Bounds on ground-state correlations in the Hubbard model on the two-leg ladder at n = 1

Spin-½ electrons move on an infinite one-dimensional lattice with sites A and B in each cell. Each cell's bonds, with the far end's cell offset in brackets, are of two types:
  α (legs): A–A(1), B–B(1), with t = 1
  β (rungs): A–B, with t = 0.5
Each site has three bonds.

  H = −Σ_bonds t T_ij + Σ_sites (U/2) q_i²,

with T_ij = Σ_σ (c†_iσ c_jσ + h.c.) and q_i = n_i − 1. Here U = 4. There is n = 1 electron per site, and e is the ground-state energy per site. What can be proved about ⟨q(A0)²⟩ and ⟨S(A0)·S(A1)⟩, with S_i the spin at i, and about other local means, in any ground state averaged over the translations and point symmetries of H? Sites are named by position, so B1 is site B of cell 1.

Bounds and proved ranges are rounded outwards (lower ends down, upper ends up). Percentages and ratios come from the printed numbers.

Averaging also over spin rotations and the particle–hole symmetry changes none of the means bounded here. The state's expectation values (moments) have the given density, and obey four more kinds of constraint. Minimizing and maximizing a mean over all symmetric moments that do so is a semidefinite program, whose dual certifies the range.

Positivity: ⟨O†O⟩ ≥ 0 for every O on one bond, and for all linear combinations of the following. Operators are taken from windows: those of radius 0 to 5, counted in bonds, around the site A0 hold 1, 4, 8, 12, 16 and 20 sites. The largest supplies c_i; b_i. That of radius 3 supplies S_i; {n_i, n_i²}; c_i c_i; c†_i c_j; c_i c_j; q_i c_j; S_i c_j; c†_i c_j c_j; S_i S_j. Here a pair i, j is a bond; b_iσ = (2n_i,−σ − 1)c_iσ. Adjoints and all spin components are included. Positivity is also imposed for all O on the sites A0 B0 A1 B1. These involve 749 moments and give e ≥ −0.6533.

Energy: a ground state lies below every trial state. Uncorrelated sites, filled at random so as to minimize just the on-site terms, have energy 0. A Hartree–Fock state in a doubled cell (local spins up to 0.38, hardly any net spin) gives e ≤ −0.5096. Matrix-product states of bond dimension 16, 40 and 100 give e ≤ −0.5819, −0.5949 and −0.5993. So the moments' energy is held below −0.5993.

Stationarity: ⟨[H, O]⟩ = 0 for every number-conserving O. A search among O of low degree gave eleven independent equations with no new moments, raising the bound to −0.6513. Examples follow. We write P_ij = c†_i↑ c†_i↓ c_j↓ c_j↑ + h.c., X_ij = Σ_σ (c†_iσ c_jσ + h.c.)(n_i,−σ − ½), Y_ij = Σ_σ (c†_iσ c_jσ + h.c.)(n_i,−σ − n_j,−σ)², S_ij = ½ c†_i σ c_j + h.c. (σ being the Pauli matrices) and R_kij = c†_k↑ c†_k↓ (c_i↓ c_j↑ + c_j↓ c_i↑) + h.c.
O = Σ_σ (n_i,−σ − ½) c†_iσ c_jσ − h.c., with i = A2, j = A1, gives after merging equivalent terms
  −1 + 2⟨q(A1)²⟩ − ⟨q(A1) q(A2)⟩ + 4⟨S(A1)·S(A2)⟩ + 2⟨P(A1,A2)⟩ + 2⟨Y(A1,A2)⟩ + 0.5⟨X(A1,B2)⟩ + ⟨X(A0,A2)⟩ − 0.25⟨q(A2) T(A1,B2)⟩ + ⟨S(A2)·S(A1,B2)⟩ + 0.5⟨R(A2,A1,B2)⟩ − 0.5⟨q(A2) T(A1,A3)⟩ + 2⟨S(A2)·S(A1,A3)⟩ + ⟨R(A2,A1,A3)⟩ = 0.
From the best trial state's unrounded means these terms are about −1.0000, 0.4104, 0.0814, −1.2280, 0.1628, 1.5932, 0.0163, 0.0428, 0.0133, −0.0352, 0.0266, 0.0863, −0.3527 and 0.1726, with sum −0.0102. Without stationarity, the moments found at the lowest and highest ⟨q(A0)²⟩ make it −0.92 and 0.80.
O = Σ_σ (n_i,−σ − ½) c†_iσ c_jσ − h.c., with i = B0, j = A0, gives after merging equivalent terms
  −0.5 + ⟨q(A0)²⟩ − 0.5⟨q(A0) q(B0)⟩ + 2⟨S(A0)·S(B0)⟩ + ⟨P(A0,B0)⟩ + 2⟨Y(A0,B0)⟩ + 2⟨X(A0,B1)⟩ − ⟨q(B0) T(A0,B1)⟩ + 4⟨S(B0)·S(A0,B1)⟩ + 2⟨R(B0,A0,B1)⟩ = 0.
From the best trial state's unrounded means these terms are about −0.50, 0.21, 0.004, −0.18, 0.01, 0.37, 0.07, 0.05, −0.14 and 0.11, which cancel to two decimals. Without stationarity, the moments found at the lowest and highest ⟨q(A0)²⟩ make it −0.23 and 0.16.

Stability: the state is a ground state of H − μN for some chemical potential μ, so ⟨O†[H − μN, O]⟩ ≥ 0. This is imposed for linear combinations of one-site operators from the window of radius 3. Particle–hole symmetry allows μ = 0, so they may add or remove particles. For Hermitian O it is the sum rule ⟨[O, [H, O]]⟩ ≥ 0:
  O = q(A0) gives 0.5⟨T(A0,B0)⟩ + 2⟨T(A0,A1)⟩ ≥ 0.

The table has the proved ranges as constraints are added, and then as some are weakened again.
constraints | ⟨q(A0)²⟩ | ⟨S(A0)·S(A1)⟩ | seconds
single bonds and energy | 0.016 to 0.764 | −0.738 to 0.091 | <0.1
positivity and energy | 0.114 to 0.320 | −0.399 to −0.191 | 6
+ stationarity | 0.166 to 0.287 | −0.375 to −0.196 | 6
+ stability | 0.166 to 0.287 | −0.375 to −0.196 | 6
all four, with the mean-field ceiling −0.5096 | 0.130 to 0.354 | −0.395 to −0.086 | 6
no energy ceiling | 0.011 to 0.362 | −0.396 to 0.244 | 6
no energy ceiling and no stability | 0.000 to 1.000 | −0.401 to 0.250 | 4
For ⟨q(A0)²⟩, stationarity narrows the range by 41%. With no ceiling it is 2.9 times as wide, and there stability cuts 65% of the range. For ⟨S(A0)·S(A1)⟩, stationarity narrows the range by 14%. With no ceiling it is 3.6 times as wide.

With all constraints, the proved ranges are these, beside uncertified values.
mean | bonds apart | proved range | best trial state | mean field
⟨q(A0)²⟩ | 0 | 0.166 to 0.287 | 0.205 | 0.210
⟨T(A0,A1)⟩ | 1 | 0.829 to 1.110 | 0.946 | 0.848
⟨T(A0,B0)⟩ | 1 | −0.035 to 0.602 | 0.254 | 0.325
⟨S(A0)·S(A1)⟩ | 1 | −0.375 to −0.196 | −0.307 | −0.213
⟨S(A0)·S(B0)⟩ | 1 | −0.354 to 0.154 | −0.088 | −0.155
⟨S(A0)·S(B1)⟩ | 2 | −0.241 to 0.188 | 0.072 | 0.146
⟨S(A0)·S(A2)⟩ | 2 | −0.254 to 0.250 | 0.100 | 0.146
⟨S(A0)·S(B2)⟩ | 3 | −0.361 to 0.250 | −0.077 | −0.146
⟨q(A0) q(A1)⟩ | 1 | −0.129 to −0.047 | −0.081 | −0.090
⟨q(A0) q(B0)⟩ | 1 | −0.081 to 0.064 | −0.009 | −0.013
⟨q(A0) q(A2)⟩ | 2 | −0.078 to 0.064 | −0.008 | −0.003
⟨q(A0) q(B1)⟩ | 2 | −0.071 to 0.069 | −0.003 | −0.002
⟨q(A0) q(B2)⟩ | 3 | −0.079 to 0.078 | −0.002 | −0.002
⟨P(A0,B0)⟩ | 1 | −0.050 to 0.066 | 0.009 | 0.013
⟨P(A0,A1)⟩ | 1 | 0.053 to 0.116 | 0.081 | 0.090
⟨P(A0,A2)⟩ | 2 | −0.076 to 0.062 | −0.008 | −0.003

The sign of the spin correlation is antiferromagnetic for ⟨S(A0)·S(A1)⟩, and left open for ⟨S(A0)·S(B0)⟩, ⟨S(A0)·S(B1)⟩, ⟨S(A0)·S(A2)⟩ and ⟨S(A0)·S(B2)⟩. The ranges exclude none of the mean-field values. The energy itself is known to 8.7% of the 0.5993 gained over the uncorrelated sites: −0.6513 ≤ e ≤ −0.5993.